Replacing the long-range repulsion in a C₁₂H₁₀ hydrocarbon with two squares by a short-range lower bound

The molecule is C₁₂H₁₀, with the SMILES C=CC(=C)C1=CC=C1C1=CC=C1. Its 12 carbons, numbered in that order, have one π orbital each, and the 13 bonds are 1–2–3–4, 5–6–…–12, 3–5, 5–8 and 9–12. The Hamiltonian is H = −t Σ hᵢⱼ + U Σ nᵢ↑nᵢ↓ + Σ Vᵢⱼ(nᵢ − 1)(nⱼ − 1), where hᵢⱼ = Σσ (c†ᵢσ cⱼσ + h.c.) hops along a bond. Here t = 2.4 eV and U = 8 eV. The geometry is idealized as flat, with bonds of 1.4 Å, regular rings, radial bonds from the rings and 120° angles in the chains; 1–2–3–5, 2–3–5–8 and 5–8–9–10 are trans. The last sum has each pair of atoms once. At r Å apart, Vᵢⱼ is the screened form U/(2√(1 + 0.6117r²)) rounded to 0.01 eV, which at the shortest distances gives 2.70 eV at 1.40 Å, 2.17 eV at 1.98 Å and 1.87 eV at 2.42 Å.

E₀ is the lowest energy of this finite Pariser–Parr–Pople model with 12 π electrons. How much of the repulsion can a short-range model keep, while staying below it as an operator?

Bounds are rounded outwards (lower ones down, upper ones up), and the uniform repulsion W is rounded down. Errors come from the printed numbers.

Up to one-body terms the repulsion is ½Σᵢⱼ Vᵢⱼnᵢnⱼ, with Vᵢᵢ = U. Some of its rows are:
atom 1: 8.00, 2.70, 1.87, 1.66, 1.31, 1.09, 0.89, 0.99, 0.87, 0.70, 0.70, 0.86
atom 2: 2.70, 8.00, 2.70, 1.87, 1.87, 1.53, 1.15, 1.28, 1.04, 0.82, 0.79, 0.98
atom 3: 1.87, 2.70, 8.00, 2.70, 2.70, 1.77, 1.42, 1.77, 1.42, 1.03, 0.99, 1.32
atom 4: 1.66, 1.87, 2.70, 8.00, 1.87, 1.28, 1.15, 1.53, 1.44, 1.07, 1.11, 1.56
atom 5: 1.31, 1.87, 2.70, 1.87, 8.00, 2.70, 2.17, 2.70, 1.77, 1.24, 1.10, 1.42
atom 6: 1.09, 1.53, 1.77, 1.28, 2.70, 8.00, 2.70, 2.17, 1.42, 1.10, 0.93, 1.10

Put xᵢ = nᵢ − 1, so that Σxᵢ = 0; all eigenvalues below are on such neutral vectors. If V − W is positive semidefinite on them, dropping ½x·(V − W)x can only lower the energy. This is Onsager's argument, and it leaves the repulsion W and a one-body potential. The simpler model's ground state, tried in the full H, also gives an upper bound. A uniform on-site W can be as large as V's least eigenvalue, 4.551 eV, whose charge pattern is (0.05, −0.15, 0.35, −0.13, −0.46, 0.25, −0.25, 0.49, −0.40, 0.19, −0.13, 0.20). With W = 4.55 eV, the dropped term's mean in H's numerical ground state is spread over V's eigenvectors as follows.

eigenvalue v | ⟨x²⟩ along it | ½(v − 4.55)⟨x²⟩
4.551 | 0.5152 | 0.0003
4.718 | 0.4719 | 0.040
4.872 | 0.4377 | 0.070
5.254 | 0.4027 | 0.142
5.278 | 0.4194 | 0.153
5.752 | 0.2621 | 0.158
5.842 | 0.3249 | 0.210
6.160 | 0.2418 | 0.195
6.942 | 0.1458 | 0.174
9.336 | 0.0916 | 0.219
11.403 | 0.0404 | 0.138

A small semidefinite program then chooses, for each of three ranges, a W that is positive semidefinite on neutral vectors and makes that mean nearly least, and V − W ⪰ 0 is checked exactly after rounding. The longest-ranged W is not shown. The table has each entry where some W isn't 0.

atom or pair | V | W on-site | W up to one bond
1 | 8.00 | 4.98 | 6.06
2 | 8.00 | 5.00 | 5.65
3 | 8.00 | 3.80 | 5.56
4 | 8.00 | 5.91 | 5.88
5 | 8.00 | 4.91 | 4.98
6 | 8.00 | 4.38 | 5.66
7 | 8.00 | 5.31 | 5.83
8 | 8.00 | 3.82 | 5.27
9 | 8.00 | 5.05 | 5.27
10 | 8.00 | 3.93 | 5.77
11 | 8.00 | 5.63 | 5.95
12 | 8.00 | 3.80 | 5.42
1–2 | 2.70 | 0 | 0.70
2–3 | 2.70 | 0 | 0.46
3–4 | 2.70 | 0 | 0.62
3–5 | 2.70 | 0 | 0.40
5–6 | 2.70 | 0 | 0.24
5–8 | 2.70 | 0 | 0.20
6–7 | 2.70 | 0 | 0.70
7–8 | 2.70 | 0 | 0.42
8–9 | 2.70 | 0 | 0.48
9–10 | 2.70 | 0 | 0.31
9–12 | 2.70 | 0 | 0.30
10–11 | 2.70 | 0 | 0.70
11–12 | 2.70 | 0 | 0.52

Each interacting model's energy is certified by Barta's inequality in Lieb's cone of spin-reflection-positive states, in about 17 s. The best determinant found, which breaks spin symmetry with |n↑ − n↓| up to 0.71, gives −20.202 eV, which is 1.792 eV above the last row's upper bound. Errors are measured from that bound, as shares of this correlation energy.

W | largest eigenvalue of V − W | dropped term's mean in H's state | Σ⟨nᵢ↑nᵢ↓⟩ in the simpler model | E₀ ≥ | E₀ ≤ | lower bound's error
none (Hartree) | 11.40 | 9.128 | degenerate | −34.276 | – | 685%
uniform on-site | 6.85 | 1.499 | 1.88 | −23.631 | −21.839 | 91%
on-site | 6.79 | 1.267 | 1.84 | −23.381 | −21.858 | 77%
up to one bond | 4.79 | 0.500 | 1.75 | −22.523 | −21.964 | 30%
up to two bonds | 3.15 | 0.256 | 1.71 | −22.257 | −21.988 | 15%
all of V | 0.00 | 0.000 | 1.68 | −21.995 | −21.994 | –

Cutting V off in the fluctuations x, while keeping the one-body potential, isn't safe. Taking U alone or U and the bonds' Vᵢⱼ as W leaves least eigenvalues of −3.45 and −3.73 eV in V − W, and gives energies of about −18.245 and −21.711 eV, both above E₀.